Handy–Bessis bounds for the asymmetric double well 0.5x⁸ − 3x⁴ + 0.5x³

A particle on the whole line has H = p² + V, with V = 0.5x⁸ − 3x⁴ + 0.5x³ and ħ = 2m = 1. V has a local minimum of −5.68 at x ≈ −1.35; a local minimum of −3.40 at x ≈ 1.28; a local maximum of 2.44×10⁻⁴ at x ≈ 0.125. Bound the lowest level, E₀.

Bounds, including derived ones, are rounded outwards (lower ones down, upper ones up). Widths come from the printed numbers.

The lowest state has no node, so μₜ = ∫xᵗψ dx are the moments of a positive measure. For a test function h, (H − E)h = R with
  R = −h″ + (0.5x⁸ − 3x⁴ + 0.5x³ − E)h.
At E = E₀, ∫Rψ dx = 0. Taking h = xᵗ gives
  0.5μₜ₊₈ − 3μₜ₊₄ + 0.5μₜ₊₃ − Eμₜ − t(t − 1)μₜ₋₂ = 0
With μ₀ = 1, in terms of E, μ₁, μ₂, μ₃, μ₄, μ₅, μ₆ and μ₇,
  μ₈ = 2E − μ₃ + 6μ₄
  μ₉ = 2Eμ₁ − μ₄ + 6μ₅
  μ₁₀ = 4 + 2Eμ₂ − μ₅ + 6μ₆
  μ₁₁ = 12μ₁ + 2Eμ₃ − μ₆ + 6μ₇

Their Hankel matrix must be positive. For instance,
  μ₆μ₈ − μ₇² = 2Eμ₆ − μ₃μ₆ + 6μ₄μ₆ − μ₇² ≥ 0
  μ₈μ₁₀ − μ₉² = 8E + 4E²μ₂ − 4μ₃ + 24μ₄ − 2Eμ₅ + 12Eμ₆ − 4E²μ₁² + 4Eμ₁μ₄ − 24Eμ₁μ₅ − 2Eμ₂μ₃ + 12Eμ₂μ₄ + μ₃μ₅ − 6μ₃μ₆ − μ₄² + 6μ₄μ₅ + 36μ₄μ₆ − 36μ₅² ≥ 0
Where that fails, some h has R > 0, which the integral above forbids at E₀. At E = −2,
  h = x⁸ − 5x⁷ + 10x⁶ + 44x⁵ − 100x⁴ − 113x³ + 147x² + 70x + 199.5
  h″ = 56x⁶ − 210x⁵ + 300x⁴ + 880x³ − 1200x² − 678x + 294
  R = 0.5x¹⁶ − 2.5x¹⁵ + 5x¹⁴ + 22x¹³ − 53x¹² − 41x¹¹ + 41x¹⁰ − 92x⁹ + 423.75x⁸ + 279x⁷ − 533.5x⁶ + 161.5x⁵ − 1063.5x⁴ − 1006.25x³ + 1494x² + 818x + 105
R is positive, with minimum 0.57 at x ≈ −1.32. As h > 0 too, the local energy E + R/h exceeds E, and E₀ > −2 (Barta).
At E = 2,
  h = x⁶ − 20x⁴ + 160x² − 300
  h″ = 30x⁴ − 240x² + 320
  R = 0.5x¹⁴ − 10x¹² + 77x¹⁰ + 0.5x⁹ − 90x⁸ − 10x⁷ − 482x⁶ + 80x⁵ + 910x⁴ − 150x³ − 80x² + 280
R is positive, with minimum 85 at x ≈ 1.58. Here h changes sign at x ≈ ±1.62. Kept only where h < 0, so that hR < 0, the test function is a trial state of energy below E, so E₀ < 2.
The table has the best bounds found as more moments are used, each with an exactly checked h. Diagonalization guides the search for E. The interval's width is relative to the first excitation energy, E₁ − E₀ ≈ 1.46.

moments up to | matrix size | E₀ | width | seconds
x⁸ | 5 | ≥ −5.70 | — | 0.01
x¹⁰ | 6 | ≥ −5.70 | — | 0.02
x¹² | 7 | ≥ −4.93 | — | 0.02
x¹⁴ | 8 | [−2.33, 0.92] | 2.2 | 0.02
x¹⁶ | 9 | [−1.59, 0.49] | 1.4 | 0.03
x²⁰ | 11 | [−1.19, −0.40] | 0.54 | 0.04
x²⁴ | 13 | [−0.78, −0.58] | 0.14 | 0.06
x²⁸ | 15 | [−0.713, −0.673] | 0.027 | 0.1
x³² | 17 | [−0.699, −0.6904] | 0.0059 | 0.1
x⁴⁰ | 21 | [−0.69385, −0.69352] | 2.3×10⁻⁴ | 0.3

Any positive factor may multiply both the measure and the test function, which changes the recursion. With moments up to x²⁴, and factors scaled to the diagonalized state's size:

factor | E₀ | width
exp(−0.1x²) | [−0.76, −0.57] | 0.13
exp(−0.3x²) | [−0.737, −0.57] | 0.11
exp(−0.7x²) | [−0.78, −0.63] | 0.10
exp(−0.04x⁴) | [−0.725, −0.61] | 0.079
exp(−0.1x⁴) | [−0.708, −0.661] | 0.032
exp(−0.2x⁴) | [−0.704, −0.6914] | 0.0086

With the factor exp(−0.2x⁴),
  R = −h″ + 1.6x³h′ + (0.5x⁸ − 0.64x⁶ − 3x⁴ + 0.5x³ + 2.4x² − E)h
  0.5μₜ₊₈ − 0.64μₜ₊₆ − 3μₜ₊₄ + 0.5μₜ₊₃ + 0.8(2t + 3)μₜ₊₂ − Eμₜ − t(t − 1)μₜ₋₂ = 0
At E = −1.3,
  h = x⁸ + x⁷ − 10x⁶ + 30x⁴ − 20x³ + 20x² − 30x + 72
  h′ = 8x⁷ + 7x⁶ − 60x⁵ + 120x³ − 60x² + 40x − 30
  h″ = 56x⁶ + 42x⁵ − 300x⁴ + 360x² − 120x + 40
  R = 0.5x¹⁶ + 0.5x¹⁵ − 5.64x¹⁴ − 0.64x¹³ + 18.4x¹² − 12.5x¹¹ + 36.5x¹⁰ + 6.4x⁹ − 185.5x⁸ + 95.5x⁷ + 78.92x⁶ − 86x⁵ + 220x⁴ − 110x³ − 161.2x² + 81x + 53.6
R is positive, with minimum 2.2 at x ≈ −0.536. Also h > 0, so E₀ > −1.3.
At E = 0,
  h = x⁶ − x⁵ − 2x⁴ + 3x³ − 5x² + 7x − 18
  h′ = 6x⁵ − 5x⁴ − 8x³ + 9x² − 10x + 7
  h″ = 30x⁴ − 20x³ − 24x² + 18x − 10
  R = 0.5x¹⁴ − 0.5x¹³ − 1.64x¹² + 2.14x¹¹ − 4.22x¹⁰ + 5.08x⁹ + 11.7x⁸ − 24.88x⁷ + 10.42x⁶ − 1.9x⁵ − 0.5x⁴ + 39x³ − 19.2x² − 18x + 10
R is positive, with minimum 0.51 at x ≈ 0.609. Here h changes sign at x ≈ −2.07 and 2.00, so E₀ < 0.

moments up to | E₀ with this factor | width | seconds
x⁸ | ≥ −5.99 | — | 0.01
x¹⁰ | [−2.09, 0.91] | 2.1 | 0.02
x¹² | [−1.63, 0.60] | 1.5 | 0.02
x¹⁴ | [−1.61, −0.27] | 0.92 | 0.03
x¹⁶ | [−1.15, −0.56] | 0.40 | 0.03
x²⁰ | [−0.713, −0.61] | 0.071 | 0.05
x²⁴ | [−0.704, −0.6914] | 0.0086 | 0.07
x²⁸ | [−0.69391, −0.6923] | 0.0011 | 0.1
x³² | [−0.69376, −0.693562] | 1.4×10⁻⁴ | 0.2
x⁴⁰ | [−0.6936050, −0.6936024] | 1.8×10⁻⁶ | 0.3

Let E* be the lowest level for V = 0.5x⁸ − 1.5x⁴ + 0.5x³. With test functions exp(−0.2x⁴) h,
  R = −h″ + 1.6x³h′ + (0.5x⁸ − 0.64x⁶ − 1.5x⁴ + 0.5x³ + 2.4x² − E)h
  0.5μₜ₊₈ − 0.64μₜ₊₆ − 1.5μₜ₊₄ + 0.5μₜ₊₃ + 0.8(2t + 3)μₜ₊₂ − Eμₜ − t(t − 1)μₜ₋₂ = 0
  μ₈ = 2E − 4.8μ₂ − μ₃ + 3μ₄ + 1.28μ₆
  μ₉ = 2Eμ₁ − 8μ₃ − μ₄ + 3μ₅ + 1.28μ₇
  μ₁₀ = (2500 + 1600E − 3840μ₂ + 1250Eμ₂ − 800μ₃ − 4600μ₄ − 625μ₅ + 2899μ₆)/625
At E = −0.2,
  h = x² − 20x + 200
  h′ = 2x − 20
  h″ = 2
  R = 0.5x¹⁰ − 10x⁹ + 99.36x⁸ + 12.8x⁷ − 129.5x⁶ + 30.5x⁵ − 304.4x⁴ + 20x³ + 480.2x² − 4x + 38
R is positive, with minimum 34 at x ≈ −1.25. Also h > 0, so E* > −0.2.
At E = 0.7,
  h = x⁶ − 3x⁴ − 0.3x³ + 5.6x² + 4x − 20
  h′ = 6x⁵ − 12x³ − 0.9x² + 11.2x + 4
  h″ = 30x⁴ − 36x² − 1.8x + 11.2
  R = 0.5x¹⁴ − 2.14x¹² − 0.15x¹¹ + 3.22x¹⁰ + 2.692x⁹ + 2.916x⁸ − 3.61x⁷ − 22.85x⁶ − 5.36x⁵ + 35.46x⁴ + 6.21x³ − 15.92x² − x + 2.8
R is positive, with minimum 0.41 at x ≈ −0.594. Here h changes sign at x ≈ −1.87 and 1.69, so E* < 0.7.
Moments up to x⁴⁰ put E* in [0.52210770, 0.52210793], and E* − E₀ in [1.21571010, 1.21571293].